How the window between the bounds grows with the basis: the triplet F₂Si (SMILES F[Si]F)

The triplet F₂Si (SMILES F[Si]F, with its heavy atoms numbered from the left). Its nuclei are fixed at these points, in Å:
F1 0 −1.298 0.431
Si 0 0 −0.554
F3 0 1.298 0.431
We keep 18 electrons in the localized ROHF orbitals of each of several basis sets, and freeze 14 core electrons.

In each case H is the Hamiltonian in those orbitals, defined by its integrals rounded to doubles, and E₀ is its lowest triplet energy, in that finite basis and not the continuum. Energies are in millihartree, measured from that case's Hartree–Fock energy as printed. Hartree–Fock means the solution that our iterations reach, which need not be the lowest. Bounds are proved, rounding errors included, and other numbers are only computed. The bounds are rounded outwards, and the windows between them come from the printed numbers, as do percentages. A solve can stop short of its optimum, usually by under 0.1 millihartree, so two solves of the same program can differ slightly.

A lower bound L comes from a semidefinite program that writes H − L as a sum of squares, plus terms that vanish at this electron number and spin. The P, Q and G conditions supply the squares O†O in which O is a sum of terms a_p a_q (P), of terms a†_p a†_q (Q), or of terms a†_p a_q and a constant (G). The T2′ condition supplies (C + u)†(C + u) + (C + v)(C + v)†, whose three-body parts cancel. Here C is a sum of cubic terms a†_p a_q a_r, and u and v are sums of single annihilators. We take the state with S_z = S, and use the terms of T2′ that change S_z by ½. The dual program minimizes the energy over one- and two-electron density matrices that give the vanishing terms a zero mean and no allowed square a negative one. No real state need have these relaxed density matrices. A square's mean is a quadratic form in its coefficients, so each condition says that this form's matrix has no negative eigenvalue. To write it, we normal-order the terms with respect to Hartree–Fock, and count distinct products of spin-orbital operators as orthonormal.

In the tables of lower bounds, each row adds its own conditions to P, Q and G. Some rows restrict the index triples pqr of C, but not u and v. Occupied means filled or half filled in Hartree–Fock, and outer orbitals are the empty ones beyond the valence shells. Before the bound comes the lowest eigenvalue of the added matrix at the relaxed density matrices of P, Q and G, in thousandths. A negative eigenvalue is a violation, and any above −0.05 is shown as 0.

Upper bounds come from selected-CI trial states of up to about 2 million determinants. For each state we try two or more choices of orbitals and starting point, suggested by a rough solve with T2′ in full, and keep the most promising. The number in brackets after each upper bound is the state's second-order perturbation correction, which estimates how far the bound is from the truth, unless the search has missed a lower state. Where a second-order correction has too many terms to sum, we estimate it from a random sample of them. After the rough solve, each solve starts near the trial state's density matrices or from an earlier solution, so a relaxed value that hardly affects the lower bound can stay too close to the trial state's. To gauge the correlation, we look at some of the strongest pair excitations, which move both electrons of a filled orbital i to an empty one a. Each couples to Hartree–Fock by K = (ia|ia) and lies Δ above it, so mixing in that one alone changes the energy by Δ/2 − √(Δ²/4 + K²).

STO-3G has 12 orbitals. They are 8 filled, 2 half filled and 2 empty valence, and the Hartree–Fock energy is −481.58403 hartree.
Pair excitation: σ(F1–Si) → σ*(F1–Si) has K = 128 and Δ = 1964, which give −8.3.
The trial state has 0.082 electrons in the empty orbitals, and gives E₀ ≤ −73.73 (0.00).
conditions | T2′ triples | lowest eigenvalue | E₀ ≥ | window | electrons in empty orbitals
P, Q and G alone | 0 | – | −82.03 | 8.30 | 0.099
T2′ with q and r occupied | 1200 | −7.7 | −77.49 | 3.76 | 0.093
T2′ with at least one index occupied | 1720 | −10.1 | −74.08 | 0.35 | 0.084
T2′ in full | 1728 | −12.2 | −74.00 | 0.27 | 0.083

3-21G has 24 orbitals. They are 8 filled, 2 half filled, 2 empty valence and 12 outer, and the Hartree–Fock energy is −485.19976 hartree.
Pair excitations: px(F3) → outer px(F3) has K = 193 and Δ = 4525, which give −8.2; p(F3) → outer pz(F3) has K = 106 and Δ = 4620, which give −2.4.
The trial state has 0.125 electrons in the empty orbitals, and gives E₀ ≤ −270.16 (−1.5).
conditions | T2′ triples | lowest eigenvalue | E₀ ≥ | window | electrons in empty orbitals
P, Q and G alone | 0 | – | −319.24 | 49.08 | 0.191
T2′ with q and r occupied | 2400 | −14.0 | −297.47 | 27.31 | 0.186
T2′ with at least one index occupied | 11080 | −24.7 | −274.02 | 3.86 | 0.137
T2′ with no outer index | 1728 | −11.1 | −315.10 | 44.94 | 0.184
T2′ with at most one outer index | 6912 | −20.0 | −281.33 | 11.17 | 0.152
T2′ in full | 13824 | −24.9 | −273.07 | 2.91 | 0.133

6-31+G has 36 orbitals. They are 8 filled, 2 half filled, 2 empty valence and 24 outer, and the Hartree–Fock energy is −487.71447 hartree.
Pair excitations: px(F3) → outer px(F3) has K = 108 and Δ = 2026, which give −5.7; px(F3) → outer px′(F3) has K = 82 and Δ = 3624, which give −1.9.
The trial state has 0.167 electrons in the empty orbitals, and gives E₀ ≤ −290.51 (−5.2).
conditions | T2′ triples | lowest eigenvalue | E₀ ≥ | window | electrons in empty orbitals
P, Q and G alone | 0 | – | −344.84 | 54.33 | 0.253
T2′ with q and r occupied | 3600 | −14.6 | −323.46 | 32.95 | 0.248
T2′ with at least one index occupied | 29080 | −29.9 | −297.59 | 7.08 | 0.186
T2′ with no outer index | 1728 | −11.3 | −342.12 | 51.61 | 0.248
T2′ with at most one outer index | 12096 | −24.1 | −307.76 | 17.25 | 0.212
T2′ in full | 46656 | −30.2 | −296.21 | 5.70 | 0.182

cc-pVDZ has 39 orbitals. They are 8 filled, 2 half filled, 2 empty valence and 27 outer, and the Hartree–Fock energy is −487.80672 hartree.
Pair excitations: px(F1) → outer px(F1) has K = 169 and Δ = 3379, which give −8.4; p(F3) → outer pz(F3) has K = 97 and Δ = 3461, which give −2.7.
The trial state has 0.188 electrons in the empty orbitals, and gives E₀ ≤ −431.98 (−15.7).
conditions | T2′ triples | lowest eigenvalue | E₀ ≥ | window | electrons in empty orbitals
P, Q and G alone | 0 | – | −552.62 | 120.64 | 0.323
T2′ with q and r occupied | 3900 | −14.9 | −499.55 | 67.57 | 0.316
T2′ with at least one index occupied | 34930 | −34.1 | −451.95 | 19.97 | 0.232
T2′ with no outer index | 1728 | −9.6 | −551.23 | 119.25 | 0.320
T2′ with at most one outer index | 13392 | −24.1 | −476.22 | 44.24 | 0.270
T2′ in full | 59319 | −34.4 | −449.63 | 17.65 | 0.226

6-311G has 40 orbitals. They are 8 filled, 2 half filled, 2 empty valence and 28 outer, and the Hartree–Fock energy is −487.78486 hartree.
Pair excitations: px(F3) → outer px′(F3) has K = 185 and Δ = 12511, which give −2.7; sp(F3) → outer s(F3) has K = 90 and Δ = 5485, which give −1.5.
The trial state has 0.157 electrons in the empty orbitals, and gives E₀ ≤ −309.75 (−4.5).
conditions | T2′ triples | lowest eigenvalue | E₀ ≥ | window | electrons in empty orbitals
P, Q and G alone | 0 | – | −368.92 | 59.17 | 0.241
T2′ with q and r occupied | 4000 | −14.2 | −345.58 | 35.83 | 0.234
T2′ with at least one index occupied | 37000 | −29.2 | −316.78 | 7.03 | 0.174
T2′ with no outer index | 1728 | −11.7 | −366.01 | 56.26 | 0.234
T2′ with at most one outer index | 13824 | −23.4 | −328.88 | 19.13 | 0.197
T2′ in full | 64000 | −29.5 | −315.20 | 5.45 | 0.170

Last, some of the windows as shares of the correlation energy, which we estimate as the trial energy plus its second-order correction. The Hartree–Fock solution that we measure it from is the one that our iterations reach, and need not be the lowest.
basis | electrons | orbitals | correlation energy | P, Q and G alone | T2′ with at least one index occupied | T2′ in full
STO-3G | 18 | 12 | −73.73 | 11% | 0.5% | 0.4%
3-21G | 18 | 24 | −271.66 | 18% | 1.4% | 1.1%
6-31+G | 18 | 36 | −295.71 | 18% | 2.4% | 1.9%
cc-pVDZ | 18 | 39 | −447.68 | 27% | 4.5% | 3.9%
6-311G | 18 | 40 | −314.25 | 19% | 2.2% | 1.7%
By that estimate, most of the narrowest window is due to the lower bound for STO-3G, and to the trial state for 6-31+G, cc-pVDZ and 6-311G.